Bose–Hubbard model on the checkerboard lattice at fixed chemical potential: moment bootstrap

Each site of the infinite checkerboard lattice (a square lattice with both diagonals in every second square) holds any number of bosons, n = b†b. A site has 4 square bonds and 2 diagonal bonds.
H = −Σ_square (b_i†b_j + h.c.) − Σ_diagonal (b_i†b_j + h.c.) + 4 Σ n_i(n_i − 1) − 10 Σ n_i.
Bound e, the lowest energy per site over all particle numbers.

Bounds and proved ranges are rounded outwards (lower ends down, upper ends up). Gaps come from the rounded bounds.

For a first lower bound, dropping (b_i − b_j)†(b_i − b_j) ≥ 0 from every bond leaves 4n(n − 1) − 16n on each site. For n = 0, 1, 2, … this convex function starts 0, −16, −24, −24, −16, so e ≥ −24.

Trial states give the upper bounds −19.855 from a mean-field product with ⟨n⟩ = 2.32 and |⟨b⟩| = 1.43; −19.933 from a product of clusters of 4 sites.

The bootstrap works with the moments of a large periodic lattice's ground state, which stays a ground state when averaged over the space group, complex conjugation and the global phase. Let 1 be a neighbour of site 0 across a square bond and 2 be a neighbour across a diagonal bond, and average over the choices. Then
e = −10⟨n⟩ + 4⟨b†²b²⟩ − 4⟨b₀†b₁⟩ − 2⟨b₀†b₂⟩.
Minimizing this under constraints that the ground state obeys gives a lower bound. For any operators O, the matrix ⟨O†O′⟩ is positive (positivity), and ⟨[H, O]⟩ = 0 (stationarity). As no O can lower the energy, the matrix G(O, O′) = ½⟨O†[H, O′] + O′†[H, O]⟩ is positive too (stability). For example,
G(b, b) = 10⟨n⟩ − 8⟨b†²b²⟩ + 4⟨b₀†b₁⟩ + 2⟨b₀†b₂⟩
G(b†, b†) = −10 + 6⟨n⟩ + 8⟨b†²b²⟩ − 4⟨b₀†b₁⟩ − 2⟨b₀†b₂⟩
G(n, n) = 4⟨b₀†b₁⟩ + 2⟨b₀†b₂⟩
G(b², b²) = 12⟨b†²b²⟩ − 16⟨b†³b³⟩ + 8⟨b₀†²b₀b₁⟩ + 4⟨b₀†²b₀b₂⟩
G(b†b², b†b²) = 2⟨b†²b²⟩ − 14⟨b†³b³⟩ − 8⟨b†⁴b⁴⟩ + 8⟨b₀†²b₀b₁⟩ + 4⟨b₀†²b₀b₂⟩ + 4⟨b₀†³b₀²b₁⟩ + 2⟨b₀†³b₀²b₂⟩
G(b†², b†²) = −24 + 48⟨n⟩ + 84⟨b†²b²⟩ + 16⟨b†³b³⟩ − 16⟨b₀†b₁⟩ − 8⟨b₀†b₂⟩ − 8⟨b₀†²b₀b₁⟩ − 4⟨b₀†²b₀b₂⟩
G(b, b†b²) = 2⟨b†²b²⟩ − 8⟨b†³b³⟩ + 4⟨b₀†²b₀b₁⟩ + 2⟨b₀†²b₀b₂⟩

The first rung is positivity for the operators 1, b₀², b₀³, and b, b† and n on site 0 and its 6 neighbours. Later rungs add stationarity and stability, which grow with the moments in use, and these groups of operators with their adjoints (not counting any that the first rung has):
hops (12 operators): b_i†b_j, n_j on bonds at site 0
far (32 operators): b within two steps
cubics (62 operators): b_i, n_i b_i, n_i b_j, b_i†b_j² on the hops' bonds
pairs (25 operators): b_i², b_i b_j there
quartics (37 operators): b_i†²b_i², b_i†²b_i b_j, n_i n_j there
integers: ⟨O†(n₀ − m)(n₀ − m − 1)O′⟩ is positive, for m = 0…3 and O of degree 2 or less
Each dual certificate is checked in interval arithmetic. Its residual is controlled by a priori bounds ⟨b†ᵏbᵏ⟩ ≤ 3.0, 6.0, 11, 14, … for k = 1, 2, …, which follow from G(bᵏ, bᵏ) ≥ 0.

Each row keeps the earlier constraints. Where there was a choice, the first column shows the gap that each candidate would leave, and the best was taken. Gaps to −19.933 are relative to the size of the best trial state's hopping energy, which is 12.2.
gap if added | added | moments | largest matrix | e ≥ | gap | seconds (other candidates excluded)
– | first rung | 15 | 8 | −25.001 | 42% | 0.03
– | stationarity and stability | 28 | 8 | −25.001 | 42% | 0.03
hops 6.9%, far 42%, cubics 10%, pairs 42%, quartics 27%, integers 33% | hops | 165 | 20 | −20.778 | 6.9% | 0.1
far 6.9%, cubics 4.8%, pairs 5.1%, quartics 4.0%, integers 6.9% | quartics | 434 | 57 | −20.421 | 4.0% | 0.5
far 4.0%, cubics 3.5%, pairs 4.0%, integers 4.0% | cubics | 1124 | 57 | −20.359 | 3.5% | 4
far 2.4%, pairs 3.5%, integers 3.5% | far | 1562 | 57 | −20.229 | 2.4% | 9
pairs 2.4%, integers 2.4% | pairs | 1562 | 57 | −20.228 | 2.4% | 10
– | integers | 1562 | 57 | −20.226 | 2.4% | 15
The last rung has 159 stationarity equations. Its gap is 5.3% without stability, 4.8%* without quartics, 4.0% without cubics, 3.6% without hops, 3.5% without far, 2.5% without stationarity and still 2.4% without pairs or without integers. An asterisk means that the solver stalled short of the optimum, and the entry is the best that was certified with those constraints or some of them.

Some optimal moments of the first and last rungs follow. They are uncertified, and quantities at an optimum use their unrounded values. Extremizing a moment on the last rung, with the energy held below the best trial state's, proves a range for it. A dash marks a first-rung moment that isn't in e, or a range that wasn't calculated.
moment | first rung | last rung | proved range
⟨n⟩ | 2.50 | 2.34 | 2.25 to 2.40
⟨b†²b²⟩ | 3.75 | 3.88 | 3.57 to 4.13
⟨b₀†b₁⟩ | 2.50 | 2.07 | 1.91 to 2.12
⟨b₀†b₂⟩ | 2.500 | 2.067 | –
⟨n₀n₁⟩ | – | 5.347 | –
⟨b†³b³⟩ | – | 4.277 | –
At the last optimum, G(b, b†b²)² ≤ G(b, b) G(b†b², b†b²) reads 1.88² ≤ 4.69 × 6.26. The density is strictly between 2 and 3, which excludes a Mott insulator of integer filling. In all, −20.226 ≤ e ≤ −19.933. Fitted to the last rung's moments, the operator A ≈ b₀ + 0.68n₀b₀ − 0.36 Σ_square b_j − 0.35 Σ_diagonal b_j + 0.035n₀ Σ_square b_j + 0.042n₀ Σ_diagonal b_j − 0.069 Σ_square n_j b_j − 0.042 Σ_diagonal n_j b_j has ⟨A†A⟩ = 0.00027 before rounding, against 2.3 for its first term alone, so its square is a nearly tight constraint.

With stationarity, stability, hops, quartics and cubics added, at other chemical potentials:
coefficient of Σ n | e ≥ | trial state's e | ⟨n⟩
−6 | −12.06 | −11.67 | 1.66 to 1.91
−8 | −15.95 | −15.54 | 1.93 to 2.17
−12 | −25.29 | −24.83 | 2.45 to 2.68
−14 | −30.73 | −30.23 | 2.71 to 2.94